Two-electron density-matrix bounds for thionylimide (HNSO), (10e, 9o)

The model geometry is planar Cs, with these bond lengths in Å: N–S 1.52; S–O 1.47; N–H 1.03. Angles: O–S–N 120°, H–N–S 115°. Dihedral: H–N–S–O 0°. H is the Coulomb Hamiltonian of 10 electrons in the 9 natural orbitals of a ¹A′ CASSCF/cc-pVDZ solution, with 11 inner orbitals (10 a′, 1 a″) kept full. This finite model is defined by its integrals in double precision, and its lower bounds say nothing about the continuum.

Orbitals (Cs labels; main atomic weights):
1 (a″): π(N–S, S–O); S 3p 53%, O 2p 33%
2 (a′): mixed; N 2p 31%, S 3p 30%, O 2p 20%
3 (a′): σ(N–S, N–H); N 2p 51%, H 1s 26%
4 (a′): σ(N–S, S–O); O 2p 45%, N 2p 34%
5 (a″): mixed π; N 2p 50%, O 2p 44%
6 (a″): π*(N–S, S–O); S 3p 42%, N 2p 34%
7 (a′): σ*(N–S, S–O); S 3p 33%, S 3s 19%, O 2p 19%
8 (a′): σ*(N–H); H 1s 55%, N 2p 29%
9 (a′): σ*(N–S, S–O); S 3p 43%, N 2s 10%, O 2p 9%, non-valence 23%

The determinant Φ with occupations |222220000⟩ lies at −527.3309 hartree. E is H's lowest singlet eigenvalue, in millihartree (mEh) from there, and −E will be called the correlation energy. How closely does each positivity condition bound E, and what does it forbid?

Energy bounds are rounded outwards (lower ones down, upper ones up). The gaps and percentages that follow come from the printed numbers, and are rounded down where marked ≥.

⟨H⟩ is linear in the one- and two-electron density matrices (the moments), so its minimum under conditions that every state obeys is a lower bound, here certified in interval arithmetic. The minimizing moments are called the optimum. With annihilators a, occupations n = a†a and their total N, ⟨B†B⟩ ≥ 0 for any linear combination B of monomials aa (D), a†a† (Q) or a†a (G). For aaa (T1) or a†aa (T2), the three-electron terms cancel in ⟨B†B + BB†⟩ ≥ 0. The moments are spin-invariant, and obey the sum rules ⟨X(N − 10)⟩ = ⟨XS_z⟩ = 0 for X = 1 or a†a. So the 10 electrons form 15 singlet and 30 triplet pairs, and the 8 holes 10 and 18. The 918 distinct moments fill blocks of these sizes.
operators | A′ | A″
D, Q, spin 0 | 27 | 18
D, Q, spin 1 | 18 | 18
G, spin 0 | 45 | 36
G, spin 1 | 45 | 36
T1, spin 1/2 | 124 | 116
T1, spin 3/2 | 38 | 46
T2, spin 1/2 | 378 | 351
T2, spin 3/2 | 162 | 162

H couples Φ by V = 155 mEh to a function with occupations |222202000⟩ that lies Δ = 615 above it, so those two alone reach about Δ/2 − √(V² + Δ²/4) = −37. Full CI (2,688 ¹A′ functions) gives a state Ψ with the leading weights |222220000⟩ 0.914, |222202000⟩ 0.029, |222111100⟩ 0.012, |022222000⟩ 0.0038, |220220020⟩ 0.0037, |122121001⟩ 0.0032 and occupations 1.980, 1.980, 1.977, 1.966, 1.918, 0.101, 0.040, 0.022, 0.017. Ψ proves E ≤ −142.468 and is numerically exact, so a lower bound's gap to that is its own slack. Among cheaper upper bounds, CISD (123 functions) gives −131.1, CISDT (545 functions) gives −135.1 and CISDTQ (1,401 functions) gives −142.13.

In the ladder, Pauli caps each spin orbital at one electron. An eigenvalue is the least value of a condition's mean square over B with coefficients of norm 1, and the last column has those below −10⁻⁵ of the next two conditions, at each optimum.
conditions | E ≥ | gap | gap over −E | seconds | eigenvalues
D | −9541 | 9398.532 | 6597% | 0.4 | Q −4.0, G −20
D+Pauli | −7063 | 6920.532 | 4858% | 0.3 | Q −1.0, G −7.6
DQ | −1240 | 1097.532 | 770% | 0.3 | G −2.7, T1 −0.49
DG | −165.6 | 23.132 | 16% | 0.5 | Q −0.053, T1 −0.049
DQG | −155.18 | 12.712 | 8.9% | 0.5 | T1 −0.0071, T2 −0.011
DQG+T1 | −147.84 | 5.372 | 3.8% | 1.3 | T2 −0.0031
DQG+T2 | −143.172 | 0.704 | 0.49% | 11 | –
DQG+T1+T2 | −143.172 | 0.704 | 0.49% | 12 | –

D alone lets orbital 2 [mixed] hold 3.49 electrons, and Pauli closes 26% of the D gap.

The D+Pauli optimum violates Q, for example on orbital 4 [σ(N–S, S–O)]. For B = a†₄↑a†₄↓, B†B = (1−n₄↑)(1−n₄↓) = 1 − n₄↑ − n₄↓ + n₄↑n₄↓ has the mean 0.005 in Ψ, but −0.606 in that optimum. In all, Q closes 84% of the D+Pauli gap. Imposing this inequality alone gains next to nothing.

The DQ optimum violates G, for example on orbitals 8 [σ*(N–H)] and 9 [σ*(N–S, S–O)]. For B = a†₈↑a₉↓, B†B = (1−n₈↑)n₉↓ = n₉↓ − n₈↑n₉↓ has the mean 0.008 in Ψ, but −0.315 in that optimum. In all, G closes 99% of the DQ gap. Imposing this inequality alone gains next to nothing. All of G on these 2 orbitals gains next to nothing.

The DG optimum violates Q, for example on orbitals 1 [π(N–S, S–O)], 5 [mixed π] and 6 [π*(N–S, S–O)]. Take B₁ = a†₆↑a†₆↓, B₂ = a†₅↑a†₅↓ and B₃ = a†₁↑a†₁↓.
rounded mean of | Ψ | DG
B₁†B₁ = (1−n₆↑)(1−n₆↓) = 1 − n₆↑ − n₆↓ + n₆↑n₆↓ | 0.936 | 0.924
B₂†B₂ = (1−n₅↑)(1−n₅↓) = 1 − n₅↑ − n₅↓ + n₅↑n₅↓ | 0.031 | 0.048
B₃†B₃ = (1−n₁↑)(1−n₁↓) = 1 − n₁↑ − n₁↓ + n₁↑n₁↓ | 0.004 | 0.013
B₁†B₂ = a₆↓a₆↑a†₅↑a†₅↓ = a†₅↑a†₅↓a₆↓a₆↑ | −0.168 | −0.195
B₁†B₃ = a₆↓a₆↑a†₁↑a†₁↓ = a†₁↑a†₁↓a₆↓a₆↑ | −0.061 | −0.118
B₂†B₃ = a₅↓a₅↑a†₁↑a†₁↓ = a†₁↑a†₁↓a₅↓a₅↑ | 0.011 | −0.017
For B = B₁ + 2B₂ + 2B₃, the last column gives ⟨B†B⟩ = 0.924 + 4×0.048 + 4×0.013 − 4×0.195 − 4×0.118 − 8×0.017 = −0.220, against 0.248 in Ψ. In all, Q closes 45% of the DG gap. Imposing this 3×3 block alone gives E ≥ −163.3, or 22% of the gain from Q. All of Q on these 3 orbitals gives E ≥ −161.83, or 36% of that gain.

The DQG optimum violates T1, for example on orbitals 1 [π(N–S, S–O)], 5 [mixed π] and 6 [π*(N–S, S–O)]. Take B₁ = a₅↓a₅↑a₁↑ and B₂ = a₆↓a₆↑a₁↑ (braces are anticommutators).
rounded mean of | Ψ | DQG
{B₁†, B₁} = n₁↑n₅↑n₅↓ + (1−n₁↑)(1−n₅↑)(1−n₅↓) = 1 − n₁↑ − n₅↑ − n₅↓ + n₁↑n₅↑ + n₁↑n₅↓ + n₅↑n₅↓ | 0.940 | 0.937
{B₂†, B₂} = n₁↑n₆↑n₆↓ + (1−n₁↑)(1−n₆↑)(1−n₆↓) | 0.032 | 0.031
{B₁†, B₂} = [n₁↑ + (1−n₁↑)]a†₅↑a†₅↓a₆↓a₆↑ = a†₅↑a†₅↓a₆↓a₆↑ | −0.168 | −0.181
In the last column the cross term's size exceeds the Cauchy–Schwarz limit √(0.937×0.031) = 0.170. For B = B₁ + 5B₂, ⟨B†B + BB†⟩ = 0.937 + 25×0.031 − 10×0.181 = −0.098, against 0.060 in Ψ. In all, T1 closes 58% of the DQG gap. Imposing this 2×2 block alone gives E ≥ −155.09, or 1.2% of the gain from T1. All of T1 on these 3 orbitals gives E ≥ −154.93, or 3.4% of that gain.

The DQG optimum violates T2, for example on orbitals 1 [π(N–S, S–O)], 5 [mixed π] and 6 [π*(N–S, S–O)]. Take B₁ = a†₅↓a₅↑a₁↑ and B₂ = a†₁↓a₆↑a₁↑.
rounded mean of | Ψ | DQG
{B₁†, B₁} = n₁↑n₅↑(1−n₅↓) + (1−n₁↑)(1−n₅↑)n₅↓ = n₅↓ + n₁↑n₅↑ − n₁↑n₅↓ − n₅↑n₅↓ | 0.0095 | 0.0075
{B₂†, B₂} = n₁↑(1−n₁↓)n₆↑ + (1−n₁↑)n₁↓(1−n₆↑) | 0.0013 | −0.0001
{B₁†, B₂} = −[n₁↑ + (1−n₁↑)]a†₁↓a†₅↑a₆↑a₅↓ = −a†₁↓a†₅↑a₆↑a₅↓ | −0.0023 | −0.0038
The last column's −0.0001 for B₂ is already impossible, and the cross term makes it worse. For B = B₁ + 2B₂, ⟨B†B + BB†⟩ = 0.0075 − 4×0.0001 − 4×0.0038 = −0.0081, against 0.0055 in Ψ. In all, T2 closes 94% of the DQG gap. Imposing this 2×2 block alone gives E ≥ −155.03, or 1.2% of the gain from T2. All of T2 on these 3 orbitals gives E ≥ −154.89, or 2.4% of that gain.

T2 closes 87% of the DQG+T1 gap. Its eigenvalue −0.0031 at that optimum belongs to B = 0.44 a†₁↑a₆↑a₅↑ + 0.35 a†₅↑a₆↑a₁↑ + 0.31 a†₅↓a₆↑a₁↓ + 0.29 a†₁↓a₆↑a₅↓ − 0.22 n₆↑a₅↑ + …

The optima's moments, here and above, are uncertified. In this selection, n with no arrow counts both spins, and S is an orbital's spin.
rounded mean of | Ψ | DQG+T1+T2 | DQG+T1 | DQG | DQ
n₁ | 1.980 | 1.980 | 1.978 | 1.973 | 1.571
n₂ | 1.980 | 1.980 | 1.979 | 1.977 | 1.265
n₃ | 1.977 | 1.976 | 1.974 | 1.974 | 1.118
n₄ | 1.966 | 1.965 | 1.963 | 1.962 | 1.117
n₅ | 1.918 | 1.917 | 1.913 | 1.907 | 1.107
n₆ | 0.101 | 0.102 | 0.108 | 0.115 | 1.091
n₇ | 0.040 | 0.041 | 0.044 | 0.046 | 0.944
n₈ | 0.022 | 0.022 | 0.023 | 0.026 | 0.959
n₉ | 0.017 | 0.018 | 0.018 | 0.021 | 0.828
a†₆↑a†₆↓a₅↓a₅↑ | −0.168 | −0.168 | −0.174 | −0.181 | −0.105
a†₈↑a†₈↓a₃↓a₃↑ | −0.063 | −0.063 | −0.066 | −0.072 | 0.000
a†₆↑a†₆↓a₁↓a₁↑ | −0.061 | −0.061 | −0.068 | −0.077 | 0.013
S₅·S₆ | −0.013 | −0.013 | −0.012 | −0.012 | 0.078
S₄·S₇ | −0.011 | −0.011 | −0.013 | −0.013 | 0.023

So −143.172 ≤ E ≤ −142.468. CISD provably holds at least 131.1/155.18 ≥ 84.4% of the correlation energy by DQG, and 131.1/143.172 ≥ 91.5% by DQG+T1+T2.